Moment hierarchy for the mixed-spin (1/2, 2) Heisenberg model on the two-sublattice square lattice

Spins 1/2 (A sites) and 2 (B sites) sit on the infinite square lattice. Its 2D cell has two sites (A, B), and B(1,0) is B shifted by (1,0) cells. Each cell's four bonds are equivalent, with J = 1: A–B, A–B(1,0), A–B(0,1), A–B(1,1).
H = Σ J Sᵢ·Sⱼ counts each bond once, with ħ = 1. Bound the ground-state energy per site, e.

Bounds and proved ranges are rounded outwards (lower ends down, upper ends up). Gaps and percentages come from the printed numbers.

Let c be the mean of ⟨S·S⟩ over the bonds. Then e = 2c. Squares give a first bound. Their four-spin terms cancel by S×S = iS, and an unbonded pair is given its extreme S·S.
Let S be A's spin, and L the sum over B, B(1,0), B(0,1), B(1,1). For U = −9S − 0.5 L + iS×L and V = 4.5 + S·L,
  0 ≤ U†·U + V² = 81 + 34S·L + L².
On average S·L = 4c and L² ≤ 72, so 136c ≥ −153.
Multiplying by 1/68 gives e ≥ −2.2500.

Any state bounds e from above. These repeat a unit along the given cell vectors, perhaps with commuting or disjoint gates on top, so that interval arithmetic can evaluate them on the infinite lattice.
optimized unit | repeated by | e ≤
two unentangled spins | (1,0) (0,1) | −2 + 10⁻⁶
two spins with 4 commuting gates exp(−iθSᶻSᶻ), one a bond, in local axes | (1,0) (0,1) | −2.2098
two 9-site clusters | (3,0) (0,3) | −2.1492
one 8-site cluster joined by two 3-site gates | (2,0) (0,2) | −2.2011

The matrix ⟨P†Q⟩ over any list of operators is positive semidefinite in every state. A ground state averaged over symmetries keeps its energy, so entries can be equated under translations and 8 point operations, and many vanish or coincide by spin symmetries and time reversal. Optimizing over the remaining entries, or moments, is a semidefinite program, whose dual certificate is verified in interval arithmetic. Lists are centred on A and B, with 1 included, and reach is the sum of an operator's sites' distances from the centre, in bonds. For example, with A, B, B(1,0) as sites 0 to 2, the matrix's real part, summed over components, includes
P \ Q | S₀ | S₁ | S₂ | iS₀×S₁ | iS₀×S₂
S₀ | 3/4 | c | c | −c | −c
S₁ | c | 6 | ⟨S₁·S₂⟩ | c | 0
S₂ | c | ⟨S₁·S₂⟩ | 6 | 0 | c
iS₀×S₁ | −c | c | 0 | 3 − (1/2)c | (1/2)⟨S₁·S₂⟩
iS₀×S₂ | −c | 0 | c | (1/2)⟨S₁·S₂⟩ | 3 − (1/2)c

rung | operators added (how many at each centre) | moments | e ≥ | relative gap to −2.2098 | seconds
1 | Sᵢ to reach 1 (5+5) | 5 | −4.2427 | 92% | <0.1
2 | Sᵢ to reach 6 (85+85) | 75 | −4.2427 | 92% | <0.1
3 | Sᵢ·Sⱼ on bonds to reach 5 (36+36) | 119 | −2.5777 | 17% | 0.1
4 | Sᵢ×Sⱼ on bonds to reach 7 (64+64) | 274 | −2.3484 | 6.3% | 0.4
5 | rank-2 SᵢSⱼ on bonds to reach 5 (36+36) | 274 | −2.3484 | 6.3% | 0.5
6 | products of spins two steps apart to reach 4 (138+138) | 860 | −2.2323 | 1.0% | 2
7 | three-spin products to reach 3 (72+72) | 1334 | −2.2289 | 0.86% | 4
8 | Sᵢ to reach 7 (113+113); Sᵢ·Sⱼ on bonds to reach 15 (256+256); Sᵢ×Sⱼ on bonds to reach 11 (144+144); rank-2 SᵢSⱼ on bonds to reach 15 (256+256); products of spins two steps apart to reach 8 (474+474); three-spin products to reach 5 (136+136) | 5046 | −2.2285 | 0.85% | 180
Rank 2 is the symmetric traceless part of the tensor product, and pairs two steps apart get all three products. Three-spin products live on connected triples, as Sᵢ(Sⱼ·Sₖ) and Sᵢ·(Sⱼ×Sₖ). The levels of a four-arm star require 4c ≥ −4.5, but rungs 1, 2, 3, 4 and 5 have −8.485, −8.485, −5.155, −4.697 and −4.697. Rung 6 has −4.465. Here and below, a list inherits the bound of any list that it contains, where that is higher than its own solve gave.

Starting from rung 7's −2.2289, each group of operators is either dropped or extended by one shell, and the extensions' gains were used to choose rung 8:
operators | e ≥ if dropped | next reach (how many) | moments | e ≥ if extended
Sᵢ | −2.2334 | 7 (113+113) | 1503 | −2.2289
Sᵢ·Sⱼ on bonds | −2.2292 | 7 (64+64) | 1416 | −2.2289
Sᵢ×Sⱼ on bonds | −2.2453 | 9 (100+100) | 1532 | −2.2289
rank-2 SᵢSⱼ on bonds | −2.2289 | 7 (64+64) | 1416 | −2.2289
products of spins two steps apart | −2.2315 | 6 (282+282) | 1810 | −2.2287
three-spin products | −2.2323 | 4 (88+88) | 1459 | −2.2289
Dropping Sᵢ×Sⱼ on bonds costs most, 0.0164 or 86% of that rung's gap. Of the extensions that were run, that of products of spins two steps apart gains most, 0.0002 or 1.0% of that rung's gap. Adding Sᵢ·Sⱼ on bonds gained 1.665 at first, but only 0.0003 of that is lost by dropping them now.

Rung 8 raises the −2.2500 worked out above to −2.2285, with a separate certificate that isn't printed. So −2.2285 ≤ e ≤ −2.2098, which is 0.2098 to 0.2285 below the unentangled state's −2. Quantum Monte Carlo on 968 sites at temperature 1/20 gives an uncertified −2.2263 ± 0.0004, 12% of the way from the lower bound to the upper. Minimizing and maximizing a mean under rung 7 and e ≤ −2.2098 bounds it too.
symmetry-averaged mean | rung 8, uncertified | proved range
S·S on A–A(1,0) (2 steps) | 0.227 | 0.207 to 0.241
S·S on A–A(1,1) (2 steps) | 0.216 | 0.187 to 0.236
S·S on A–B(−1,0) (3 steps) | −0.891 | −0.968 to −0.793
S·S on A–B(−1,−1) (3 steps) | −0.881 | −0.985 to −0.744
S·S on A–A(2,0) (4 steps) | 0.204 | 0.146 to 0.246